Consistent marginals for the spin-1 XXZ ladder with unequal legs, and with a field along z

Each cell n ∈ ℤ has spins aₙ and bₙ of length 1 (ħ = 1), and

H = Σₙ [aˣₙaˣₙ₊₁ + aʸₙaʸₙ₊₁ + 0.5 aᶻₙaᶻₙ₊₁ + 1.5 (bˣₙbˣₙ₊₁ + bʸₙbʸₙ₊₁) + 0.75 bᶻₙbᶻₙ₊₁ + 0.25 (aˣₙbˣₙ + aʸₙbʸₙ) + 0.125 aᶻₙbᶻₙ − 0.5 (aᶻₙ + bᶻₙ)].

Bound the ground-state energy per cell, e, by requiring a cluster's density matrix to look translation invariant.

Gaps and percentages come from the printed, rounded numbers, unless stated otherwise.

On the consecutive sites b₁, a₂, b₂, a₃, b₃ (written b₁…b₃), sharing each term equally among its copies gives

K = aˣ₂aˣ₃ + aʸ₂aʸ₃ + (1/2) aᶻ₂aᶻ₃ + (3/4) (bˣ₁bˣ₂ + bʸ₁bʸ₂ + bˣ₂bˣ₃ + bʸ₂bʸ₃) + (3/8) (bᶻ₁bᶻ₂ + bᶻ₂bᶻ₃) + (1/8) (aˣ₂bˣ₂ + aʸ₂bʸ₂ + aˣ₃bˣ₃ + aʸ₃bʸ₃) + (1/16) (aᶻ₂bᶻ₂ + aᶻ₃bᶻ₃) − (1/4) (aᶻ₂ + aᶻ₃) − (1/6) (bᶻ₁ + bᶻ₂ + bᶻ₃),

whose translates add up to H. The lowest sectors of K begin at −3.462 for total Sᶻ = −1 (45 states), −3.782 for 0 (51) and −3.8055 for 1 (45). So e ≥ −3.8055 (bounds are verified and rounded outwards). Averaged over translations, the true state has the same reduced density matrix (marginal) on b₁a₂b₂ and b₂a₃b₃, and minimizing ⟨K⟩ under that condition raises the bound to −3.7504. To see what matters, each row below requires one more operator to have the same mean on all its copies in the cluster. Each was picked for its gain and simplicity, from up to 13 tried at that step. Any last rows that gained almost nothing are left out.

operator | copies' means in the previous optimal density matrix | e ≥ | part of the full gain so far | lost if only this row is dropped (from unrounded values)
bᶻₙ | 0.55, −0.15, 0.52 | −3.7835 | 40% | 2%
(bᶻₙ)² | 0.45, 0.55, 0.45 | −3.7640 | 75% | 41%
aˣₙbˣₙ + aʸₙbʸₙ | −0.454, −0.533 | −3.7573 | 87% | 12%
(bᶻₙ)²bᶻₙ₊₁ | 0.001, 0.018 | −3.7555 | 91% | 2%
bᶻₙaᶻₙ₊₁ | −0.006, 0.020 | −3.7544 | 93% | 2%
bᶻₙ(bᶻₙ₊₁)² | 0.018, 0.004 | −3.7530 | 95% | 2%

The multipliers of these conditions add terms that cancel between translates. Rounded, they give the certificate

K′ = aˣ₂aˣ₃ + aʸ₂aʸ₃ + 0.5 aᶻ₂aᶻ₃ + 0.75 (bˣ₁bˣ₂ + bʸ₁bʸ₂) + 0.75 (bˣ₂bˣ₃ + bʸ₂bʸ₃) + 0.375 bᶻ₁bᶻ₂ + 0.375 bᶻ₂bᶻ₃ + 0.3 (aˣ₂bˣ₂ + aʸ₂bʸ₂) − 0.05 (aˣ₃bˣ₃ + aʸ₃bʸ₃) + 0.0625 aᶻ₂bᶻ₂ + 0.0625 aᶻ₃bᶻ₃ − 0.25 aᶻ₂ − 0.25 aᶻ₃ − 0.25 bᶻ₁ − 0.25 bᶻ₃ − 0.2 (bᶻ₁)² + 0.4 (bᶻ₂)² − 0.2 (bᶻ₃)² − 0.2 (bᶻ₁)²bᶻ₂ + 0.2 (bᶻ₂)²bᶻ₃ − 0.1 bᶻ₁aᶻ₂ + 0.1 bᶻ₂aᶻ₃ + 0.2 bᶻ₁(bᶻ₂)² − 0.2 bᶻ₂(bᶻ₃)².

The lowest sectors of K′ begin at −3.674 for total Sᶻ = −1, −3.753 for 0 and −3.75553 for 1. So e ≥ −3.7556. The last row's −3.7530 uses the multipliers before rounding, and the full −3.7504 uses all the conditions, in separate certificates.

Matrix-product states of bond dimension χ give e ≤ −3.081 (χ = 2), −3.250 (χ = 4), −3.273 (χ = 8), −3.280 (χ = 16) and −3.282 (χ = 32). The best product state found has −2.813, so the correlation energy is about 0.469. The table's three lower bounds impose no condition, equal means for the terms of H, and equal marginals. The gap from the third to −3.282 is given relative to the correlation energy.

best cluster tried of each length | states | no condition | terms of H | marginals | gap | time
a₁…b₂ | 81 | −4.254 | −4.254 | −4.254 | 207% | 0.4 s
b₁…b₃ | 243 | −3.8055 | −3.778 | −3.7504 | 99.9% | 0.2 s
a₁…b₃ | 729 | −3.603 | −3.498 | −3.456 | 37% | 1 s

Hence −3.456 ≤ e ≤ −3.282. The lower bound comes from the marginals on a₁…b₃, by a separate certificate that is not printed. On a₁…b₃, operators outside H close 19% of the gap left at −3.498.

uncertified mean (a selection) | optimum on 5 spins | on 6 | trial state
aˣₙaˣₙ₊₁ + aʸₙaʸₙ₊₁ | −1.370 | −1.151 | −1.082
aᶻₙaᶻₙ₊₁ | −0.546 | −0.214 | −0.194
bˣₙbˣₙ₊₁ + bʸₙbʸₙ₊₁ | −1.185 | −1.175 | −1.089
bᶻₙbᶻₙ₊₁ | −0.241 | −0.220 | −0.217
aˣₙbˣₙ + aʸₙbʸₙ | −0.443 | −0.685 | −0.818
aᶻₙbᶻₙ | −0.017 | −0.032 | −0.031
aᶻₙ | 0.013 | 0.124 | 0.120
bᶻₙ | 0.058 | 0.065 | 0.078

The optimum has entropy 0.74 bits on b₁…b₃ but 3.01 on b₁a₂b₂, a drop that no translation-invariant state can have. On a₁…b₃ the drop is 1.5 bits.

With coefficient g on O = aᶻₙ + bᶻₙ, equal marginals within a₁…b₃ and freshly optimized trial states with χ ≤ 16 give:

g | e ≥ | e ≤ | product state | gap | ⟨O⟩ at the optimum | in the trial state
−0.25 | −3.429 | −3.243 | −2.766 | 39% | 0.029 | 0.098
−0.5 | −3.456 | −3.280 | −2.813 | 38% | 0.189 | 0.199
−0.75 | −3.522 | −3.342 | −2.891 | 40% | 0.323 | 0.301
−1 | −3.612 | −3.431 | −3.001 | 42% | 0.425 | 0.407
−1.5 | −3.895 | −3.689 | −3.315 | 55% | 0.667 | 0.627